Is there a gap in a qubit chain with the moves 010 ↔ 100 and 011 ↔ 101 ↔ 110?

Each site of an infinite chain has the states |0⟩, |1⟩, and H = Σhᵢ, where hᵢ acts on 3 consecutive sites as P₁ + P₂ + P₃, with orthogonal projectors on
P₁: |010⟩ − 2|100⟩
P₂: 3|011⟩ − |101⟩ − |110⟩
P₃: |111⟩
Bound Δ, the infimum of the positive spectrum over all finite defects and domain walls between zero-energy states.

All bounds are rounded outwards (lower ones down, upper ones up). The percentage width comes from the printed bounds, as does the percentage after “at least”, which is rounded down.

The moves conserve the count N(1). Up to period 3, the repeating pattern on which no term acts is 0.

Upper bounds. H maps a finite defect in such patterns only to other shapes and positions of it, and any positive level among these is at least Δ (z is the Bloch phase per step, tried at ±1). A search of hundreds of defects for low levels gave this example:
- …000 1 000… only hops, in steps of 1. On it 5H = 5 − 2z − 2z⁻¹. At z = 1 this is 1/5.

On 4 sites, h₁+h₂ splits the strings on which it acts into connected classes:
0010 0100 1000: [[1,−2,0], [−2,5,−2], [0,−2,4]]/5, eigenvalues 0, 3/5, 7/5
0011 0101 0110 1001 1010 1100: [[45,−15,−15,0,0,0], [−15,16,5,−22,0,0], [−15,5,50,0,−15,−15], [0,−22,0,44,0,0], [0,0,−15,0,16,−17], [0,0,−15,0,−17,49]]/55, characteristic polynomial x²(55x² − 95x + 39)(55x² − 125x + 69), eigenvalues 0 (×2), (95 − √445)/110, 0.945, (95 + √445)/110, 1.33
0111 1011 1101 1110: [[20,−3,−3,0], [−3,10,−2,−3], [−3,−2,2,1], [0,−3,1,12]]/11, characteristic polynomial 121x⁴ − 484x³ + 612x² − 256x + 16, eigenvalues 0.0752, 0.705, 1.29, 1.92
1111: 2

On 5 sites, h₁+h₂+h₃ has these classes:
00010 00100 01000 10000: [[1,−2,0,0], [−2,5,−2,0], [0,−2,5,−2], [0,0,−2,4]]/5, characteristic polynomial x(x − 1)(25x² − 50x + 17), eigenvalues 0, (5 − 2√2)/5, 1, (5 + 2√2)/5
the 10 strings connected to 00011: eigenvalues 0, 0.0254, 0.534, 0.580, 0.695, …
the 10 strings connected to 00111: eigenvalues 0.0284, 0.166, 0.710, 0.894, …
01111 10111 11011 11101 11110: [[31,−3,−3,0,0], [−3,21,−2,−3,0], [−3,−2,11,−2,−3], [0,−3,−2,13,1], [0,0,−3,1,23]]/11, characteristic polynomial 1331x⁵ − 11979x⁴ + 41195x³ − 67241x² + 51637x − 14789, eigenvalues 0.741, 1.21, 1.96, 2.17, …
11111: 3

Lower bounds. Let εₘ be the least nonzero level of m consecutive terms with open ends. Terms more than 2 apart commute, so their products are ≥ 0, and ‖h‖ ≤ 1. Squaring the block and adding its translates, as Knabe did, then gives Δ ≥ (mεₘ − 2²)/(m − 2), which no length below makes positive. More flexibly, a semidefinite program makes Σᵢⱼhᵢhⱼ/(m − |i − j|) − γΣhᵢ/m + Y⊗1 − 1⊗Y ≥ 0 on the block, where Y acts on the excited states of m − 1 terms, within each class of strings that they connect. Over all translates Y cancels and only distant products are missing, so H² ≥ γH and Δ ≥ γ.
m | largest matrix | εₘ ≥ | in the class of | unknowns in Y | γ | seconds
3 | 10 | 0.0253 | 00011 | 24 | fails (≈ −0.61) | 0.03
4 | 20 | 0.0306 | 000011 | 122 | 0.180 | 0.07
5 | 35 | 0.0312 | 0000011 | 467 | 0.199999 | 0.1
6 | 70 | 0.0312 | 00000011 | – | not run | 0.2
7 | 126 | 0.0312 | 000000011 | – | not run | 0.04
8 | 252 | 0.0312 | 0000000011 | – | not run | 0.1

What mattered at m = 5. Each version of that inequality is limited by a worst block state (uncertified), whose products at distance 0, 1, … add up to about the best γ, in units of its energy. With Y = 0 it has 1, 9, 46, 3, 41% of its energy on successive terms, whereas Y forces equal shares.
version | % of its energy in the leading parts of h | products by distance | γ
Y = 0 | P₂: 50, P₁: 50 | 1.000, −0.132, −1.433, 0.003, 0.0002 | none
no products beyond distance 2 | P₂: 43, P₁: 35, P₃: 22 | 1.000, −0.221, −0.632 | 0.146
full | P₁: 100 | 1.000, −0.800, ≈0, ≈0, ≈0 | 0.199999

So 0.199999 ≤ Δ ≤ 1/5, a width of under 0.001% of the upper bound. The level ε₈ ≤ 0.0313, with ≈0, ≈0, <1, 2, 11, 46, 3, 38% of its energy on successive terms, lies at least 84% below Δ: the ends put it inside the bulk gap.